Is Seidl's plan optimal for two particles with a Gaussian repulsion?

On a continuous line, the unit cells from x = 0 to 12 have constant densities ρ = A 0.1, B 0.2, C 0.3, D 0.2, E 0.1, F 0.1, G 0.1, H 0.2, J 0.3, K 0.2, L 0.1, M 0.1. Pairs at distance d repel with w = exp(−d²/90.25). V is the least mean repulsion of any plan, a joint distribution of the 2 positions with density ρ.

Bounds on V are rounded outwards (lower ones down, upper ones up), and percentages come from the printed numbers. Numbers after “at least” are rounded down, and those after “within” up, as is the constant κ.

With ∫xρ = 11.6 and ∫x²ρ ≈ 89.47, the mean d² of a pair is at most 2(89.47 − 134.56/2) ≈ 44.4, which would need a fixed centre of mass. As w is falling and convex in d², V ≥ 0.611.

The running totals of ρ are 0.1, 0.3, 0.6, 0.8, 0.9, 1, 1.1, 1.3, 1.6, 1.8, 1.9, 2. Seidl's plan puts particles where they reach t and t + 1, for t uniform in (0, 1), moving linearly through
t | positions | repulsion, at the unrounded positions
0 | 0, 6 | 0.671
0.1 | 1, 7 | 0.671
0.3 | 2, 8 | 0.671
0.6 | 3, 9 | 0.671
0.8 | 4, 10 | 0.671
0.9 | 5, 11 | 0.671
1 | 6, 12 | 0.671
Integrating over t gives V ≤ 0.6710632. The plan would be optimal if w were convex in d, but w is concave below d ≈ 6.72. The tangent at d = 10.65 stays under w down to 0, and using it on that stretch makes w convex and gives V ≥ 0.5968819. The two differ because neighbours come within 6.00.

A plan on cell centres becomes a continuous one, with the same distances, when all particles slide together across their cells. This one gives V ≤ 0.6532:
probability | cells | d | repulsion, rounded
0.1 | AJ | 8 | 0.4921
0.2 | BJ | 7 | 0.5810
0.2 | CK | 7 | 0.5810
0.1 | CL | 8 | 0.4921
0.1 | DH | 4 | 0.8375
0.1 | DM | 8 | 0.4921
0.1 | EH | 3 | 0.9051
0.1 | FG | 1 | 0.9890

For a lower bound, take any plan and round each coordinate up or down at random, independently and without bias, to a mesh of spacing h. That adds a variance of h²/6 on average, so if w″ ≤ κ the repulsion rises by at most κh²/6 for each pair. Here w″ peaks at d² = 135.375, and κ = 0.00989 suffices. Whatever the plan, each cell's weight goes equally to its ends, giving node occupations m. So for any potential u on the nodes, the rounded plan costs at least the mesh bound, Σmu + min(repulsion − Σu), minimized over all their configurations. For h = 1, with an optimal u rounded:
x = 0, 1, 2, 3, 4, 5, 6, 7, 8, 9, 10, 11, 12: m = 0.05, 0.15, 0.25, 0.25, 0.15, 0.1, 0.1, 0.15, 0.25, 0.25, 0.15, 0.1, 0.05; u = 0, 0.088, 0.177, 0.266, 0.3455, 0.397, 0.4294, 0.4183, 0.3508, 0.2628, 0.1738, 0.0848, 0.0003
Rounded down, Σmu is 0.50912 and the minimum is 0.1412, with particles at 6 and 6.

Finer meshes, with upper bounds from sliding plans across cells of side h (the best of which stands for V in gap/V), give
h | nodes | mesh bound | κh²/6, rounded up | V ≥ | V ≤ | gap/V | time
1 | 13 | 0.6503 | 0.0017 | 0.6486 | 0.6532 | 0.71% | 0.01 s
1/2 | 25 | 0.65133 | 0.00042 | 0.65091 | 0.65209 | 0.18% | <0.01 s
1/4 | 49 | 0.65162 | 0.00011 | 0.65151 | 0.65183 | 0.049% | 0.01 s
1/8 | 97 | 0.651704 | 0.000026 | 0.651678 | 0.651750 | 0.011% | 0.02 s
1/16 | 193 | 0.6517221 | 0.0000065 | 0.6517156 | 0.6517339 | 0.0028% | 0.05 s
1/32 | 385 | 0.6517268 | 0.0000017 | 0.6517251 | 0.6517300 | 0.00075% | 0.1 s

In the finest mesh plan, particles come as close as 0.031, and the centre of mass has variance 0.60, against 2.1 in Seidl's. A particle's mean distance to its nearest neighbour, by its cell, is (uncertified)
cell | A | B | C | D | E | F | G | H | J | K | L | M
Seidl's plan | 6.00 | 6.00 | 6.00 | 6.00 | 6.00 | 6.00 | 6.00 | 6.00 | 6.00 | 6.00 | 6.00 | 6.00
mesh plan | 7.80 | 7.31 | 7.62 | 5.49 | 2.75 | 1.00 | 1.00 | 3.38 | 7.13 | 7.31 | 7.80 | 8.44

The best of these bounds are 0.6517251 ≤ V ≤ 0.6517300, so Seidl's plan is too high by at least 2.9%. Changing the range in w = exp(−d²/s), and taking the better of the mesh h = 1/16 and the bounds from Seidl's plan:
s | V ≥ | V ≤ | Seidl's plan | which is
9 | 0.01831 | 0.01832 | 0.01832 | optimal, as the tangent at d = 3.37 leaves w unchanged at all its distances
30.25 | 0.3040673 | 0.3040984 | 0.3041962 | too high by at least 0.032%
225 | 0.8312 | 0.8313 | 0.8522 | too high by at least 2.5%
812.25 | 0.947821 | 0.947827 | 0.956647 | too high by at least 0.93%